A lower bound from an effective Hamiltonian: 6 electrons in 5 orbitals of aniline with its H8–N–C2–C3 dihedral at 180°

Aniline (C₆H₇N, SMILES Nc1ccccc1, with its heavy atoms numbered from the left), turned about its N–C2 bond so that the dihedral H8–N–C2–C3 is 180° (from 22°). Bond lengths in Å: N–C2 1.38; N–H9 1.01. We keep 6 electrons in 5 localized RHF/6-31G orbitals, and freeze the other 44. Filled in the mean field: 1 = σ(N–C2), 2 = σ(N–H9), 3 = sp(N). Empty: 4 = σ*(N–H9), 5 = σ*(N–C2).
H = Σ h_pq E_pq + ½ Σ (pq|rs) (E_pq E_rs − δ_qr E_ps), where E_pq = a†_p↑ a_q↑ + a†_p↓ a_q↓. It is defined by these rounded integrals, in millihartree, with h_pq = h_qp and (pq|rs) = (qp|rs) = (rs|pq). Any others are small, and are set to zero.
h11 = −3652, h22 = −3543, h33 = −3159, h44 = −2429, h55 = −2428, h12 = −220, h13 = −65, h14 = −15, h15 = −487, h23 = −72, h24 = −514, h25 = −41, h34 = −25, h35 = −17, h45 = 10
(11|11) = 771, (11|22) = 478, (11|33) = 543, (11|44) = 450, (11|55) = 704, (22|22) = 759, (22|33) = 535, (22|44) = 680, (22|55) = 466, (33|33) = 652, (33|44) = 496, (33|55) = 519, (44|44) = 670, (44|55) = 440, (55|55) = 699
(12|12) = 23, (13|13) = 48, (14|14) = 21, (15|15) = 171, (23|23) = 44, (24|24) = 171, (25|25) = 23, (34|34) = 25, (35|35) = 27, (45|45) = 20
(11|12) = 21, (11|13) = 3, (11|14) = −9, (11|15) = 45, (11|23) = −14, (11|24) = 121, (11|25) = 34, (11|34) = −14, (11|35) = 19, (11|45) = −6, (22|12) = 28, (22|13) = −12, (22|14) = 29, (22|15) = 117, (22|23) = 11, (22|24) = 51, (22|25) = −1, (22|34) = 19, (22|35) = −16, (22|45) = −1, (33|12) = 13, (33|13) = 31, (33|14) = −7, (33|15) = 125, (33|23) = 31, (33|24) = 133, (33|25) = −2, (33|34) = 15, (33|35) = 12, (33|45) = −21, (44|12) = 16, (44|13) = −5, (44|14) = 22, (44|15) = 113, (44|23) = 8, (44|24) = 8, (44|25) = −5, (44|34) = 16, (44|35) = −10, (44|45) = −5, (55|12) = 13, (55|13) = 1, (55|14) = −10, (55|15) = 15, (55|23) = −7, (55|24) = 121, (55|25) = 27, (55|34) = −8, (55|35) = 16, (55|45) = −10
(12|13) = −7, (12|14) = 18, (12|15) = 14, (12|23) = −5, (12|24) = 13, (12|25) = 18, (12|35) = −1, (12|45) = 16, (13|14) = −8, (13|15) = 9, (13|23) = 18, (13|24) = 3, (13|25) = −2, (13|34) = 7, (13|35) = 26, (13|45) = −5, (14|15) = 2, (14|23) = −1, (14|24) = −8, (14|25) = 14, (14|34) = 3, (14|35) = −4, (14|45) = 18, (15|23) = 3, (15|24) = 55, (15|25) = −7, (15|34) = −1, (15|35) = −5, (15|45) = −10, (23|24) = 8, (23|25) = −8, (23|34) = 27, (23|35) = 6, (23|45) = −4, (24|25) = 5, (24|34) = −1, (24|35) = −2, (24|45) = −11, (25|34) = −4, (25|35) = 2, (25|45) = 17, (34|35) = 2, (35|45) = −1

The aim is a lower bound on the lowest singlet level from a small matrix. The search is for the few configurations that have to be treated exactly. The exact low levels and their states were computed first, by diagonalization. No proof relies on them, but they were used to pose the problem, and help to choose where to start, which bounds to try or keep and when to stop. A ket such as |22ud0⟩ is the normalized, spin-adapted configuration with those occupations n1, n2, …, where u and d are single electrons that raise and lower the running spin by ½ (Condon–Shortley phases, creators in orbital order). Numbers are shown rounded, so 0.00 need not be exactly zero, and bounds are rounded outwards. Any number whose inputs aren't all shown comes from unrounded values, and a list of the lowest or largest may stop within a tie.

Setting up
E₁ ≤ E₂ ≤ … are the levels of H on the 50 singlet configurations of 6 electrons.
Measure energies from ⟨22200|H|22200⟩ = 2h11 + 2h22 + 2h33 + (11|11) + (22|22) + (33|33) + 4(11|22) + 4(11|33) + 4(22|33) − 2(12|12) − 2(13|13) − 2(23|23) = −2·3652 − 2·3543 − 2·3159 + 771 + 759 + 652 + 4·478 + 4·543 + 4·535 − 2·23 − 2·48 − 2·44 = −12532. The mean field of |22200⟩, F_pq = h_pq + Σ_r n_r [(pq|rr) − ½(pr|rq)], has F11 = −910, F22 = −825, F33 = −443, F44 = 606, F55 = 729, F12 = −163, F13 = −50, F23 = −51 and F45 = −55, with the rest at most 2 in size.
The lowest diagonal energies:
  |22200⟩ at 0
  ⟨22ud0|H|22ud0⟩ = F44 − F33 − (33|44) + 2(34|34) = 606 + 443 − 496 + 2·25 = 603 (sp(N) → σ*(N–H9))
  ⟨22u0d|H|22u0d⟩ = F55 − F33 − (33|55) + 2(35|35) = 729 + 443 − 519 + 2·27 = 707 (sp(N) → σ*(N–C2))
  ⟨2u2d0|H|2u2d0⟩ = F44 − F22 − (22|44) + 2(24|24) = 606 + 825 − 680 + 2·171 = 1093 (σ(N–H9) → σ*(N–H9))
  |u22d0⟩ at 1108, |2u20d⟩ at 1134

Round 1
Gershgorin's theorem, with positive weights w, comes from a square (w_g c_f ± w_f c_g)² in the amplitudes of each two coupled configurations. Outside a chosen model space, it puts H above the diagonal matrix G_f = H_ff − R_f/w_f, with R_f = Σ |H_fg| w_g over the others outside. If the model space has m configurations, then by min-max level m + 1 is at least the lowest row G_f.
Take |22200⟩ as the model space. To reach a target t, start at w = 1 and keep raising each weight to the first whole number above R_f/(H_ff − t).
Take the target t = 0.7 H_ff − 390, the best for the fold below of ten that were tried, each raised by bisection as far as limited weights allow. 19 rows fall short, the worst needing 793/571 = 1.4 for |22ud0⟩, 1066/796.5 = 1.3 for |220ud⟩ and 1407/967 = 1.5 for |ud2ud⟩. The weights settle at 40 for |22ud0⟩; 39 for |2udud⟩ and |ud2ud⟩; 38 for |220ud⟩; 37 for |u2dud⟩; 36 for |22u0d⟩ and |u22d0⟩; 12 to 35 for 42 more. For example:
  |22ud0⟩: 603 − (152·32 to |2ud20⟩ + 171·23 to |02ud2⟩ + 13724 to 32 others)/40 = 40
Solving numerically puts the best energy e for the fold below near −63. For comparison, first take e = 0.
Let i and j run over a model space, and on the span of the other configurations let H be at least a diagonal matrix with entries b_f > e. Completing the square in their amplitudes folds them into the effective Hamiltonian M_ij = H_ij − Σ_f H_if H_fj/(b_f − e) (Löwdin's partitioning). As H − e has no more negative eigenvalues than M − e, and M falls as e rises, level k is at least the lesser of e and M's k-th eigenvalue.
Fold into |22200⟩, with b_f = 0.7 H_ff − 390 and e = 0. The largest terms:
  |20220⟩: coupling 171; H_ff = 1913, b_f − e = 949
  |uu2dd⟩: coupling 71; H_ff = 2224, b_f − e = 1167
  |ud2ud⟩: coupling −69; H_ff = 1924, b_f − e = 957
  |02202⟩: coupling 171; H_ff = 2274, b_f − e = 1202
Then:
  M11 = 0 − 171²/949 − 171²/1202 − 69²/957 − … = −67.5
So E₁ ≥ −67.5. As e falls from 0, M rises at the rate Σ H_1f²/(b_f − e)² = 0.065 at first, so the two meet below −67.5/1.065 = −63, rounded up.
Fold into |22200⟩, with b_f = 0.7 H_ff − 390 and e = −63. The largest terms:
  |20220⟩: coupling 171; H_ff = 1913, b_f − e = 1012
  |uu2dd⟩: coupling 71; H_ff = 2224, b_f − e = 1230
  |ud2ud⟩: coupling −69; H_ff = 1924, b_f − e = 1020
  |02202⟩: coupling 171; H_ff = 2274, b_f − e = 1265
Then:
  M11 = 0 − 171²/1012 − 171²/1265 − 69²/1020 − … = −63.61
So E₁ ≥ −63.7.
A configuration with the coupling v to M's eigenvector costs the bound v²/(b_f − e), against a second-order estimate of v²/(H_ff − e). Moving it into the model space should save about the difference, but moving in a low configuration may instead raise every b_f.
Candidates:
  |22ud0⟩: H_ff = 603, v = 0, cost 0, estimate 0
  |22u0d⟩: H_ff = 707, v = 0, cost 0, estimate 0
  |20220⟩: H_ff = 1913, v = 171, cost 29, estimate 15
  |02202⟩: H_ff = 2274, v = 171, cost 23, estimate 13
Moving in each one, with a new scan of the targets for each, but keeping equal weights where they do nearly as well:
  |22ud0⟩, with equal weights: E₁ ≥ −64.0
  |22u0d⟩, with t = 0.7 H_ff − 370: E₁ ≥ −62.6
  |20220⟩, with t = 0.7 H_ff − 380: E₁ ≥ −49.3
  |02202⟩, with t = 0.7 H_ff − 380: E₁ ≥ −52.5

Round 2
Take |22200⟩ and |20220⟩ as the model space.
Take the target t = 0.7 H_ff − 380. 18 rows fall short, the worst needing 782/561 = 1.4 for |22ud0⟩, 1066/786.5 = 1.4 for |220ud⟩ and 1384/957 = 1.4 for |ud2ud⟩. The weights settle at 25 for |22ud0⟩ and |2udud⟩; 24 for |220ud⟩ and |u2dud⟩; 23 for |22u0d⟩ and |ud2ud⟩; 7 to 21 for 42 more. For example:
  |22ud0⟩: 603 − (152·19 to |2ud20⟩ + 171·14 to |02ud2⟩ + 8193 to 31 others)/25 = 64
Fold into |22200⟩ and |20220⟩, with b_f = 0.7 H_ff − 380 and e = −49.3. The largest terms:
  |2u2d0⟩: couplings 0, −61; H_ff = 1093, b_f − e = 434
  |ud220⟩: couplings 11, −214; H_ff = 2050, b_f − e = 1104
  |uu2dd⟩: couplings 71, 95; H_ff = 2224, b_f − e = 1226
  |02202⟩: couplings 171, 0; H_ff = 2274, b_f − e = 1261
  |00222⟩: couplings 0, 171; H_ff = 4197, b_f − e = 2607
Then:
  M11 = 0 − 171²/1261 − 69²/1016 − 71²/1226 − … = −34.8
  M22 = 1913 − 214²/1104 − 171²/2607 − 61²/434 − … = 1826.9
  M12 = 171 − 71·95/1226 + 11·214/1104 − 69·23/1016 + … = 164.7
M's lower triangle:
  |22200⟩: −34.8
  |20220⟩: 164.7, 1826.9
Its eigenvalues are −49.3 and 1841.4. So E₁ ≥ −49.3.
The eigenvector for E₁ is (1.00, −0.09). Candidates:
  |22ud0⟩: H_ff = 603, v = 0.99, cost 0.011, estimate 0.002
  |22u0d⟩: H_ff = 707, v = 0, cost 0, estimate 0
  |uu2dd⟩: H_ff = 2224, v = 62, cost 3.2, estimate 1.7
  |ud2ud⟩: H_ff = 1924, v = −67, cost 4.4, estimate 2.3
  |02202⟩: H_ff = 2274, v = 170, cost 23, estimate 12
Moving in each pair, with a new scan of the targets for each, but keeping equal weights where they do nearly as well:
  |22ud0⟩ and |22u0d⟩, with equal weights: E₁ ≥ −49.41
  |22ud0⟩ and |uu2dd⟩, with equal weights: E₁ ≥ −43.77
  |22ud0⟩ and |ud2ud⟩, with equal weights: E₁ ≥ −42.82
  |22ud0⟩ and |02202⟩, with t = 0.7 H_ff − 330: E₁ ≥ −38.11
  |22u0d⟩ and |uu2dd⟩, with t = 0.7 H_ff − 340: E₁ ≥ −45.72
  |22u0d⟩ and |ud2ud⟩, with t = 270: E₁ ≥ −43.17
  |22u0d⟩ and |02202⟩, with t = 0.7 H_ff − 340: E₁ ≥ −38.21
  |uu2dd⟩ and |ud2ud⟩, with t = 240: E₁ ≥ −42.41
  |uu2dd⟩ and |02202⟩, with t = 0.7 H_ff − 350: E₁ ≥ −36.61
  |ud2ud⟩ and |02202⟩, with t = 240: E₁ ≥ −35.33

Round 3
Take |22200⟩, |20220⟩, |ud2ud⟩ and |02202⟩ as the model space.
Take the target t = 240. Two rows fall short, needing 781/363 = 2.2 for |22ud0⟩ and 758/467 = 1.6 for |22u0d⟩. The weights settle at 3 for |22ud0⟩ and |22u0d⟩; 2 for |2u2d0⟩, |u22d0⟩, |2u20d⟩, |u220d⟩ and |220ud⟩; 1 elsewhere. For example:
  |22ud0⟩: 603 − (171 to |02ud2⟩ + 152 to |2ud20⟩ + 649 to 30 others)/3 = 279
Fold into |22200⟩, |20220⟩, |ud2ud⟩ and |02202⟩, with b_f = G_f and e = −35.33. The largest terms:
  |202ud⟩: couplings 7.1, −75, −218, 0; H_ff = 2106, b_f − e = 1215
  |ud220⟩: couplings 11, −214, −70, 0; H_ff = 2050, b_f − e = 1107
  |uu2dd⟩: couplings 71, 95, −258, 95; H_ff = 2224, b_f − e = 1650
  |ud202⟩: couplings 9.9, 0, −77, −214; H_ff = 2247, b_f − e = 1294
  |022ud⟩: couplings 2.8, 0, −209, −72; H_ff = 2270, b_f − e = 1382
  |00222⟩: couplings 0, 171, −69, 171; H_ff = 4197, b_f − e = 3608
Then:
  M11 = 0 − 71²/1650 − 25²/716 − 27²/871 − … = −5.93
  M22 = 1913 − 214²/1107 − 64²/282 − 171²/3608 − … = 1826.71
  M33 = 1924 − 258²/1650 − 218²/1215 − 209²/1382 − … = 1785.76
  M44 = 2274 − 214²/1294 − 171²/3608 − 65²/587 − … = 2205.87
  M24 = 0 − 171·171/3608 − 95·95/1650 − 16·20/596 + … = −15.35
M's lower triangle:
  |22200⟩: −5.932
  |20220⟩: 168.01, 1826.71
  |ud2ud⟩: −56.64, −26.40, 1785.76
  |02202⟩: 167.51, −15.35, −24.73, 2205.871
Its eigenvalues are −35.33, 1771.42, 1855.90 and 2220.42. So E₁ ≥ −35.33.

A trial state for E₁
Let ψ be the normalized lowest state in a trial space of selected configurations, with the mean μ (an upper bound), the residual r = (H − μ)ψ and the variance σ² = |r|². Select |22200⟩, |20220⟩, |ud2ud⟩ and |02202⟩. Then μ = −29.9 and σ² = 6610. Here ψ = 0.99|22200⟩ − 0.09|20220⟩ − 0.07|02202⟩ + 0.03|ud2ud⟩.
The largest |r| are 47 on |uu2dd⟩, 30 on |00222⟩ and 27 on |ud220⟩. Totals above each cut:
  above 30: one configuration, gain 0.97, share 33%
  above 20: seven configurations, gain 2.5, share 87%
  above 10: nine configurations, gain 2.7, share 94%
Here the gains are second-order estimates, and the shares are parts of |r|². Add all above 20, and then any whose new residuals are above it, which takes the trial space from four to 12 configurations. Then μ = −32.68 and σ² = 590.

Result
So E₁ lies in [−35.33, −32.6], a window of 2.73. Diagonalization gives E₁ = −33.020 and E₂ = 545 (computed).

A second case: two N–H σ bonds of aniline with its N–H8 and N–H9 bonds stretched to 1.55 Å

Aniline (C₆H₇N, SMILES Nc1ccccc1, with its heavy atoms numbered from the left), with its N–H8 and N–H9 bonds stretched from 1.01 to 1.55 Å. We keep 4 electrons in 4 delocalized RHF/6-31G orbitals, named by their main parts, and freeze the other 46. Filled in the mean field: 1 = σ(N–H8) + σ(N–H9), 2 = σ(N–H8) − σ(N–H9). Empty: 3 = σ*(N–H8) + σ*(N–H9), 4 = σ*(N–H8) − σ*(N–H9).
Now H has these integrals:
h11 = −2013, h22 = −1738, h33 = −1437, h44 = −1432, h13 = −277, h24 = −244
(11|11) = 554, (11|22) = 451, (11|33) = 470, (11|44) = 471, (22|22) = 444, (22|33) = 423, (22|44) = 461, (33|33) = 459, (33|44) = 448, (44|44) = 508
(12|12) = 88, (13|13) = 125, (14|14) = 44, (23|23) = 82, (24|24) = 135, (34|34) = 112
(11|13) = 127, (11|24) = 85, (22|13) = 48, (22|24) = 62, (33|13) = 53, (33|24) = 20, (44|13) = 68, (44|24) = 89
(12|14) = −13, (12|23) = −53, (12|34) = 89, (13|24) = 103, (14|23) = 52, (14|34) = −33, (23|34) = −77

The aim is a lower bound on the lowest singlet level of one symmetry from a small matrix. The search is for the few configurations that have to be treated exactly. Again the exact levels and states were used to pose the problem, and help to choose the symmetry, where to start, which bounds to try or keep and when to stop.

Setting up
Every term of H conserves the parity of n2 + n4. E₁ ≤ E₂ ≤ … are the levels of H on the 12 singlet configurations of 4 electrons with n2 + n4 even.
Measure energies from ⟨2200|H|2200⟩ = 2h11 + 2h22 + (11|11) + (22|22) + 4(11|22) − 2(12|12) = −2·2013 − 2·1738 + 554 + 444 + 4·451 − 2·88 = −4876. The mean field of |2200⟩ has F11 = −645, F22 = −480, F33 = 142 and F44 = 253, with the rest at most 1 in size.
The lowest diagonal energies:
  |2200⟩ at 0
  ⟨2u0d|H|2u0d⟩ = F44 − F22 − (22|44) + 2(24|24) = 253 + 480 − 461 + 2·135 = 542
  ⟨u2d0|H|u2d0⟩ = F33 − F11 − (11|33) + 2(13|13) = 142 + 645 − 470 + 2·125 = 567
  |2020⟩ at 619, |2002⟩ at 844, |0220⟩ at 957

Round 1
Take |2200⟩ as the model space.
Take the target t = 0.5 H_ff − 290, the best for the fold below of ten that were tried, each raised by bisection as far as limited weights allow. Six rows fall short, the worst needing 724/573.5 = 1.3 for |u2d0⟩, 709/599.5 = 1.2 for |2020⟩ and 923/783.5 = 1.2 for |udud⟩. The weights settle at 35 for |u2d0⟩; 34 for |2020⟩; 32 for |udud⟩; 30 for |2u0d⟩ and |uudd⟩; 29 for |0220⟩; 26 for |2002⟩; 25 for |0202⟩; 23 for |0u2d⟩; 22 for |u0d2⟩; 19 for |0022⟩. For example:
  |u2d0⟩: 567 − (154·23 to |0u2d⟩ + 117·30 to |2u0d⟩ + 12657 to 5 others)/35 = 4
Fold into |2200⟩, with b_f = 0.5 H_ff − 290 and e = −205. This e is a round value near the best one, which was found numerically. The largest terms:
  |2020⟩: coupling 82; H_ff = 619, b_f − e = 224.5
  |2002⟩: coupling 135; H_ff = 844, b_f − e = 337
  |udud⟩: coupling −155; H_ff = 987, b_f − e = 408.5
  |0220⟩: coupling 125; H_ff = 957, b_f − e = 393.5
Then:
  M11 = 0 − 155²/408.5 − 135²/337 − 125²/393.5 − … = −206.35
So E₁ ≥ −206.4.
Candidates:
  |2u0d⟩: H_ff = 542, v = 1.4, cost 0.011, estimate 0.003
  |2002⟩: H_ff = 844, v = 135, cost 54, estimate 17
  |u2d0⟩: H_ff = 567, v = −1.4, cost 0.010, estimate 0.003
  |udud⟩: H_ff = 987, v = −155, cost 59, estimate 20
  |0220⟩: H_ff = 957, v = 125, cost 40, estimate 13
Moving in each pair, with a new scan of the targets for each:
  |2u0d⟩ and |2002⟩, with t = 0.5 H_ff − 170: E₁ ≥ −140.8
  |2u0d⟩ and |u2d0⟩, with t = 260: E₁ ≥ −159.6
  |2u0d⟩ and |udud⟩, with t = 0.3 H_ff + 70: E₁ ≥ −151.0
  |2u0d⟩ and |0220⟩, with t = 0.4 H_ff − 40: E₁ ≥ −138.0
  |2002⟩ and |u2d0⟩, with t = 270: E₁ ≥ −133.2
  |2002⟩ and |udud⟩, with t = 100: E₁ ≥ −116.1
  |2002⟩ and |0220⟩, with t = 110: E₁ ≥ −104.1
  |u2d0⟩ and |udud⟩, with t = 250: E₁ ≥ −150.4
  |u2d0⟩ and |0220⟩, with t = 0.4 H_ff − 40: E₁ ≥ −138.5
  |udud⟩ and |0220⟩, with t = 140: E₁ ≥ −127.2

Round 2
Take |2200⟩, |2002⟩ and |0220⟩ as the model space.
Take the target t = 110. Two rows fall short, needing 552/432 = 1.3 for |2u0d⟩ and 618/457 = 1.4 for |u2d0⟩. The weights settle at 2 for |2u0d⟩, |u2d0⟩, |2020⟩ and |udud⟩; 1 elsewhere. For example:
  |2u0d⟩: 542 − (117·2 to |u2d0⟩ + 109·2 to |2020⟩ + 354 to 5 others)/2 = 139
Fold into |2200⟩, |2002⟩ and |0220⟩, with b_f = G_f and e = −104.1. The largest terms:
  |2020⟩: couplings 82, 112, 88; H_ff = 619, b_f − e = 314
  |u2d0⟩: couplings −1.4, 0, −106; H_ff = 567, b_f − e = 221
  |uudd⟩: couplings −88, −178, −178; H_ff = 973, b_f − e = 371
  |udud⟩: couplings −155, 75, 75; H_ff = 987, b_f − e = 583
  |0202⟩: couplings 44, 88, 112; H_ff = 1062, b_f − e = 428
Then:
  M11 = 0 − 155²/583 − 82²/314 − 88²/371 − … = −88.2
  M22 = 844 − 178²/371 − 112²/314 − 88²/428 − … = 667.5
  M33 = 957 − 178²/371 − 106²/221 − 112²/428 − … = 721.5
  M23 = 0 − 178·178/371 − 112·88/314 − 88·112/428 + … = −165.5
  M12 = 135 − 88·178/371 − 82·112/314 + 155·75/583 + … = 74.0
M's lower triangle:
  |2200⟩: −88.2
  |2002⟩: 74.0, 667.5
  |0220⟩: 67.3, −165.5, 721.5
Its eigenvalues are −104.1, 542.7 and 862.2. So E₁ ≥ −104.1.
The eigenvector for E₁ is (0.99, −0.12, −0.10). Candidates:
  |2u0d⟩: H_ff = 542, v = −3.2, cost 0.043, estimate 0.016
  |2020⟩: H_ff = 619, v = 59, cost 11, estimate 4.8
  |u2d0⟩: H_ff = 567, v = 9.6, cost 0.42, estimate 0.14
  |uudd⟩: H_ff = 973, v = −48, cost 6.2, estimate 2.1
  |udud⟩: H_ff = 987, v = −170, cost 49, estimate 26
Moving in each pair, with a new scan of the targets for each, but keeping equal weights where they do nearly as well:
  |2u0d⟩ and |2020⟩, with t = 0.6 H_ff − 80: E₁ ≥ −102.87
  |2u0d⟩ and |u2d0⟩, with t = 0.4 H_ff + 140: E₁ ≥ −95.18
  |2u0d⟩ and |uudd⟩, with t = 320: E₁ ≥ −94.36
  |2u0d⟩ and |udud⟩, with t = 400: E₁ ≥ −84.57
  |2020⟩ and |u2d0⟩, with t = 390: E₁ ≥ −93.02
  |2020⟩ and |uudd⟩, with equal weights: E₁ ≥ −104.36
  |2020⟩ and |udud⟩, with equal weights: E₁ ≥ −81.95
  |u2d0⟩ and |uudd⟩, with t = 310: E₁ ≥ −92.46
  |u2d0⟩ and |udud⟩, with t = 350: E₁ ≥ −84.85
  |uudd⟩ and |udud⟩, with t = 160: E₁ ≥ −87.54

Round 3
Take |2200⟩, |2002⟩, |0220⟩, |2020⟩ and |udud⟩ as the model space. Equal weights give:
  |2u0d⟩: 542 − (154 to |u0d2⟩ + 125 to |0u2d⟩ + 117 to |u2d0⟩ + 20 to 2 others) = 126
  |u2d0⟩: 567 − (154 to |0u2d⟩ + 135 to |u0d2⟩ + 117 to |2u0d⟩ + 47 to |0202⟩) = 114
The other five rows are at least 641. So E₆ ≥ 114.
Fold into |2200⟩, |2002⟩, |0220⟩, |2020⟩ and |udud⟩, with b_f = G_f and e = −81.95. The largest terms:
  |2u0d⟩: couplings 1.4, 40, 0, −109, −28; H_ff = 542, b_f − e = 208
  |u2d0⟩: couplings −1.4, 0, −106, 75, 91; H_ff = 567, b_f − e = 196
  |uudd⟩: couplings −88, −178, −178, 90, 116; H_ff = 973, b_f − e = 763
  |0202⟩: couplings 44, 88, 112, 0, 126; H_ff = 1062, b_f − e = 723
  |0u2d⟩: couplings 0, 0, −92, −18, 67; H_ff = 1435, b_f − e = 891
  |0022⟩: couplings 0, 125, 135, 44, −155; H_ff = 1673, b_f − e = 1453
Then:
  M11 = 0 − 88²/763 − 44²/723 − 1.4²/196 − … = −12.93
  M22 = 844 − 178²/763 − 125²/1453 − 88²/723 − … = 772.40
  M33 = 957 − 106²/196 − 178²/763 − 112²/723 − … = 818.58
  M44 = 619 − 109²/208 − 75²/196 − 90²/763 − … = 518.47
  M35 = 75 + 106·91/196 + 178·116/763 − 112·126/723 + … = 152.87
M's lower triangle:
  |2200⟩: −12.93
  |2002⟩: 108.71, 772.40
  |0220⟩: 96.76, −66.98, 818.58
  |2020⟩: 93.71, 148.46, 143.59, 518.47
  |udud⟩: −148.39, 107.48, 152.87, 73.04, 875.38
Its eigenvalues are −81.95, 388.97, 739.07, 857.81 and 1068.00. So E₁ ≥ −81.95.

A trial state for E₁
Select |2200⟩, |2002⟩, |0220⟩, |2020⟩ and |udud⟩. Then μ = −72.49 and σ² = 7850. Here ψ = 0.96|2200⟩ + 0.17|udud⟩ − 0.14|2002⟩ − 0.12|0220⟩ − 0.11|2020⟩.
The largest |r| are 65 on |0022⟩, 38 on |0202⟩ and 28 on |uudd⟩. Add all above 20, and then any whose new residuals are above it, which takes the trial space from five to 10 configurations. Then μ = −78.29 and σ² = 405.

Result
So E₁ lies in [−81.95, −78.2], a window of 3.75. Diagonalization gives E₁ = −78.956 and E₂ = 312 (computed).